H₆⁵⁺ as a chain of three pairs, lowest δ state: a lower bound from the local energy of a combination of Slater functions

An electron moves around these fixed nuclei, with positions (x, y, z) in bohr:
  1: charge 1 at (0, 0, −34.8)
  2: charge 1 at (0, 0, −22.8)
  3: charge 1 at (0, 0, −6)
  4: charge 1 at (0, 0, 6)
  5: charge 1 at (0, 0, 22.8)
  6: charge 1 at (0, 0, 34.8)
E is the lowest level that is odd in x and y. In atomic units, without the constant repulsion between the nuclei, H = −∇²/2 + V, where V is the sum over the nuclei of −(charge)/(distance from the nucleus). The lowest such state is χ = xy times a positive function, as it has no nodes beyond those that its symmetry forces. Since ∇²χ = 0, ∇²(χf) = χΔf, where Δf = ∇²f + 2∇χ·∇f/χ.
A variational calculation with many Gaussians gives E ≈ −0.2797 (computed). The task is to prove a lower bound without a basis set.

Terms that are alike share a coefficient, and are written as sums:
  Σ is over all the nuclei
  Σ_A is over nuclei 1 and 6
  Σ_B is over nuclei 2 and 5
  Σ_C is over nuclei 3 and 4
  Σ_K is over the pairs (1, 2) and (6, 5), 12 apart
  Σ_L is over the pair (3, 4), 12 apart
  Σ_M is over the pairs (2, 3) and (5, 4), 17 apart
Inside a sum, a is the electron's distance from the first nucleus and b from the second. So |∇a| = 1 and Δa = 6/a, and c = ∇a·∇b is the cosine of the angle between the directions to the two nuclei. Also r² = x² + y² + z².

For a positive function P, which may have cusps but no kink across a surface, the local energy of φ = χP is
  W = Hφ/φ = V − ΔP/(2P).
For any state ψ of this symmetry, integration by parts gives ⟨ψ|H − W|ψ⟩ = ∫|∇ψ − ψ∇φ/φ|²/2 ≥ 0, so E ≥ inf W (Barta's inequality). If P is a linear combination of fixed functions, W ≥ a given bound is one linear constraint on the coefficients for each point, so the best bound comes from linear programs, and needs no integrals. Only a few constraints are active. Adding a multiple of f to P changes W at the rate ((V − W)f − Δf/2)/P. The sum of these rates, weighted by the active constraints' Lagrange multipliers, is the rate at which the best bound starts to change, so it gives the coefficient's sign. The exception is an f that outgrows P far away, as a negative coefficient would then make P negative. Limits are for ε → 0⁺. Where W diverges, the constraint is that its leading coefficient is not negative, and the rates are those of that coefficient. The rates use the printed coefficients. Multipliers and optimized values are only computed. The multipliers add up to 1, apart from those where W diverges, and negligible ones are left out. “Proved” means that P > 0 and W ≥ the bound were verified for all configurations by interval arithmetic on boxes, with 1/r as a coordinate far away, and with each pole bounded through its coefficient. Proved bounds are rounded down, and the gaps and their percentages come from the bounds and E as printed.

Far away, W tends to −k²/2 if P falls off as exp(−kr), so the bound can only approach E if k ≤ √(−2E) ≈ 0.748. Start with equal orbitals on all the nuclei, P = Σ(exp(−0.66a)). At a nucleus, W has a pole with coefficient 1.98/P minus the charge. For one nucleus of each kind:
  nucleus 1: P ≈ 1.000, coefficient 0.980
  nucleus 2: P ≈ 1.000, coefficient 0.980
  nucleus 3: P ≈ 1.000, coefficient 0.980
No pole is negative, and E ≥ −0.367 is proved, which leaves a gap of 0.087 to the computed E. W is lowest at (0, 0, 0), 6.0 from nuclei 3 and 4, which is constraint (1).

Each new term comes from a scan of simple ones, with exponents and constants sized from the variational calculation. Every candidate in turn is added, with all the coefficients roughly optimized, and is set aside if that fails or makes them very large. One of the rest is picked by how close its bound comes to the computed E, with a penalty for a long formula. The other candidates shown are sampled afterwards, favouring those that gain, but leaving out any that beat it or nearly tie. Pairs of the candidates shown are tried too, though some may be skipped. A pair is kept only if it looks clearly better than those tried that include the term picked and have no tiny coefficient. The search also tries dropping a term that it added earlier. These tries are reported only when they are adopted.

Round 1. About 90 candidates are tried for a term βf, including these:
  f = Σ_K(exp(−0.132a − 0.528b)), Δf = Σ_K((−0.792/a − 3.168/b + 0.017424(17 + 8c)) exp(−0.132a − 0.528b)).
  f = Σ_C(a exp(−0.66a)), Δf = Σ_C((6/a − 5.28 + 0.4356a) exp(−0.66a)). It outgrows P far away, so β ≥ 0.
  f = Σ_K(exp(−0.33a − 0.66b)), Δf = Σ_K((−1.98/a − 3.96/b + 0.1089(5 + 4c)) exp(−0.33a − 0.66b)).
  f = Σ_C(a² exp(−0.66a)), Δf = Σ_C((14 − 6.6a + 0.4356a²) exp(−0.66a)). It outgrows P far away, so β ≥ 0.
With all the coefficients optimized again:
  f | best β | bound
  Σ_K(exp(−0.132a − 0.528b)) | no gain (meaning under about 1% of what is left to gain)
  Σ_C(a exp(−0.66a)) | 0.33 | −0.353
  Σ_K(exp(−0.33a − 0.66b)) | no gain
  Σ_C(a² exp(−0.66a)) | 0.12 | −0.346
Keep Σ_C(a² exp(−0.66a)), so that P = Σ(exp(−0.66a)) + β Σ_C(a² exp(−0.66a)).
With β = 0.1, E ≥ −0.347 is proved, which leaves a gap of 0.067.

Round 2. About 90 candidates are tried for a term γf, including these:
  f = Σ_L(b exp(−0.66a) + a exp(−0.66b)), Δf = Σ_L((6/b − 3.96b/a + 0.4356b − 1.32c) exp(−0.66a) + (6/a − 3.96a/b + 0.4356a − 1.32c) exp(−0.66b)).
  f = Σ_A(a exp(−a)), Δf = Σ_A((6/a − 8 + a) exp(−a)).
  f = Σ_M(exp(−0.132a − 0.528b)), Δf = Σ_M((−0.792/a − 3.168/b + 0.017424(17 + 8c)) exp(−0.132a − 0.528b)).
  f = z² exp(−√(50 + r²)), Δf = (2 + r²z²/(50 + r²) + r²z²/((50 + r²)√(50 + r²)) − 11z²/√(50 + r²)) exp(−√(50 + r²)).
With all the coefficients optimized again:
  f | best γ | bound
  Σ_L(b exp(−0.66a) + a exp(−0.66b)) | −0.038 | −0.337
  Σ_A(a exp(−a)) | no gain
  Σ_M(exp(−0.132a − 0.528b)) | −0.65 | −0.345
  z² exp(−√(50 + r²)) | −3.7 | −0.339
Keep Σ_L(b exp(−0.66a) + a exp(−0.66b)), so that P = Σ(exp(−0.66a)) + β Σ_C(a² exp(−0.66a)) + γ Σ_L(b exp(−0.66a) + a exp(−0.66b)).
With γ = −0.04 and β = 0.05, E ≥ −0.339 is proved, which leaves a gap of 0.059.

Round 3. About 80 candidates are tried for a term δf, including these:
  f = Σ_A(a exp(−2a)), Δf = Σ_A((6/a − 16 + 4a) exp(−2a)).
  f = Σ_M(exp(−0.5a − 0.5b)), Δf = Σ_M((−3/a − 3/b + 0.5 + 0.5c) exp(−0.5a − 0.5b)).
  f = Σ_B(a² exp(−0.66a)), Δf = Σ_B((14 − 6.6a + 0.4356a²) exp(−0.66a)).
  f = Σ_A(a exp(−a)).
With all the coefficients optimized again:
  f | best δ | bound
  Σ_A(a exp(−2a)) | no gain
  Σ_M(exp(−0.5a − 0.5b)) | 3.6 | −0.329
  Σ_B(a² exp(−0.66a)) | 0.045 | −0.323
  Σ_A(a exp(−a)) | no gain
Keep Σ_B(a² exp(−0.66a)), so that P = Σ(exp(−0.66a)) + β Σ_C(a² exp(−0.66a)) + γ Σ_L(b exp(−0.66a) + a exp(−0.66b)) + δ Σ_B(a² exp(−0.66a)).
With δ = 0.05, γ = −0.045 and β = 0.03, E ≥ −0.324 is proved, which leaves a gap of 0.044.

Round 4. So far k = 0.66. Try other values in P = Σ(exp(−ka)) + β Σ_C(a² exp(−ka)) + γ Σ_L(b exp(−ka) + a exp(−kb)) + δ Σ_B(a² exp(−ka)), optimizing the coefficients for each:
  k = 0.53: −0.3282
  k = 0.59: −0.3243
  k = 0.65: −0.3225
  k = 0.66: −0.3228
  k = 0.7: −0.3236
  k = 0.74: −0.3260
Keep k = 0.65, so that P = Σ(exp(−0.65a)) + β Σ_C(a² exp(−0.65a)) + γ Σ_L(b exp(−0.65a) + a exp(−0.65b)) + δ Σ_B(a² exp(−0.65a)).
With δ = 0.04, γ = −0.045 and β = 0.03, E ≥ −0.323 is proved, which leaves a gap of 0.043.
At the optimum, the active constraints are:
  (1) (0, 0, 13.8), 7.8 from nucleus 4: multiplier 0.59
  (2) (0, 0, 0), 6.0 from nuclei 3 and 4: multiplier 0.36
  (3) (0, 0, 9), 3.0 from nucleus 4: multiplier 0.05

Round 5. About 80 candidates are tried for a term ηf, including these:
  f = Σ_K(exp(−0.13a − 0.52b)), Δf = Σ_K((−0.78/a − 3.12/b + 0.0169(17 + 8c)) exp(−0.13a − 0.52b)).
  f = Σ_B(a exp(−a)), Δf = Σ_B((6/a − 8 + a) exp(−a)).
  f = Σ_K(exp(−0.5a − 0.5b)), Δf = Σ_K((−3/a − 3/b + 0.5 + 0.5c) exp(−0.5a − 0.5b)).
  f = Σ_M(exp(−0.325a − 0.65b)), Δf = Σ_M((−1.95/a − 3.9/b + 0.105625(5 + 4c)) exp(−0.325a − 0.65b)).
  f = Σ_M(b² exp(−0.65a)), Δf = Σ_M((14 − 3.9b²/a + 0.4225b² − 2.6bc) exp(−0.65a)).
With all the coefficients optimized again:
  f | best η | bound
  Σ_K(exp(−0.13a − 0.52b)) | no gain
  Σ_B(a exp(−a)) | −0.63 | −0.319
  Σ_K(exp(−0.5a − 0.5b)) | no gain
  Σ_M(exp(−0.325a − 0.65b)) | 10 | −0.318
  Σ_M(b² exp(−0.65a)) | −0.00090 | −0.322
Keep Σ_M(exp(−0.325a − 0.65b)), so that P = Σ(exp(−0.65a)) + β Σ_C(a² exp(−0.65a)) + γ Σ_L(b exp(−0.65a) + a exp(−0.65b)) + δ Σ_B(a² exp(−0.65a)) + η Σ_M(exp(−0.325a − 0.65b)).
With η = 10, δ = 0.08, γ = −0.06 and β = 0.01, E ≥ −0.319 is proved, which leaves a gap of 0.039.
At the optimum, the active constraint is:
  (1) (0, 0, 29.3), 5.5 from nucleus 6: multiplier 1

Round 6. About 80 candidates are tried for a term ζf, including these:
  f = Σ_K(exp(−0.325a − 0.325b)/(a + b)), Δf = Σ_K((−1.95/(a(a + b)) − 1.95/(b(a + b)) + 0.21125(1 + c)/(a + b) − 6/(a(a + b)²) − 6/(b(a + b)²) + 1.3(1 + c)/(a + b)² + 4(1 + c)/(a + b)³) exp(−0.325a − 0.325b)).
  f = Σ_K(a exp(−0.65b)), Δf = Σ_K((6/a − 3.9a/b + 0.4225a − 1.3c) exp(−0.65b)).
  f = Σ_K(exp(−0.65b)/(5 + a)), Δf = Σ_K((−3.9/(b(5 + a)) + 0.4225/(5 + a) − 6/(a(5 + a)²) + 1.3c/(5 + a)² + 2/(5 + a)³) exp(−0.65b)).
  f = Σ_K((b − a) exp(−0.65b)), Δf = Σ_K((−6/a + 6/b − 3.9(b − a)/b + 1.3(c − 1) + 0.4225(b − a)) exp(−0.65b)).
  f = Σ_M(exp(−0.13a − 0.52b)), Δf = Σ_M((−0.78/a − 3.12/b + 0.0169(17 + 8c)) exp(−0.13a − 0.52b)).
With all the coefficients optimized again:
  f | rate at (1) | best ζ | bound
  Σ_K(exp(−0.325a − 0.325b)/(a + b)) | 0.0053 | 2.6 | −0.302
  Σ_K(a exp(−0.65b)) | −0.22 | −0.048 | −0.300
  Σ_K(exp(−0.65b)/(5 + a)) | 0.0011 | 15 | −0.304
  Σ_K((b − a) exp(−0.65b)) | 0.21 | 0.050 | −0.301
  Σ_M(exp(−0.13a − 0.52b)) | −0.0000053 | no gain
Keep Σ_K(a exp(−0.65b)), so that P = Σ(exp(−0.65a)) + β Σ_C(a² exp(−0.65a)) + γ Σ_L(b exp(−0.65a) + a exp(−0.65b)) + δ Σ_B(a² exp(−0.65a)) + η Σ_M(exp(−0.325a − 0.65b)) + ζ Σ_K(a exp(−0.65b)).
With ζ = −0.05, η = 50, δ = 0.016, γ = −0.08 and β = 0.02, E ≥ −0.302 is proved, which leaves a gap of 0.022.

In all, P = Σ(exp(−0.65a)) + 0.02 Σ_C(a² exp(−0.65a)) − 0.08 Σ_L(b exp(−0.65a) + a exp(−0.65b)) + 0.016 Σ_B(a² exp(−0.65a)) + 50 Σ_M(exp(−0.325a − 0.65b)) − 0.05 Σ_K(a exp(−0.65b))
gives E ≥ −0.302. The gap is 8.0% of the binding energy, −E.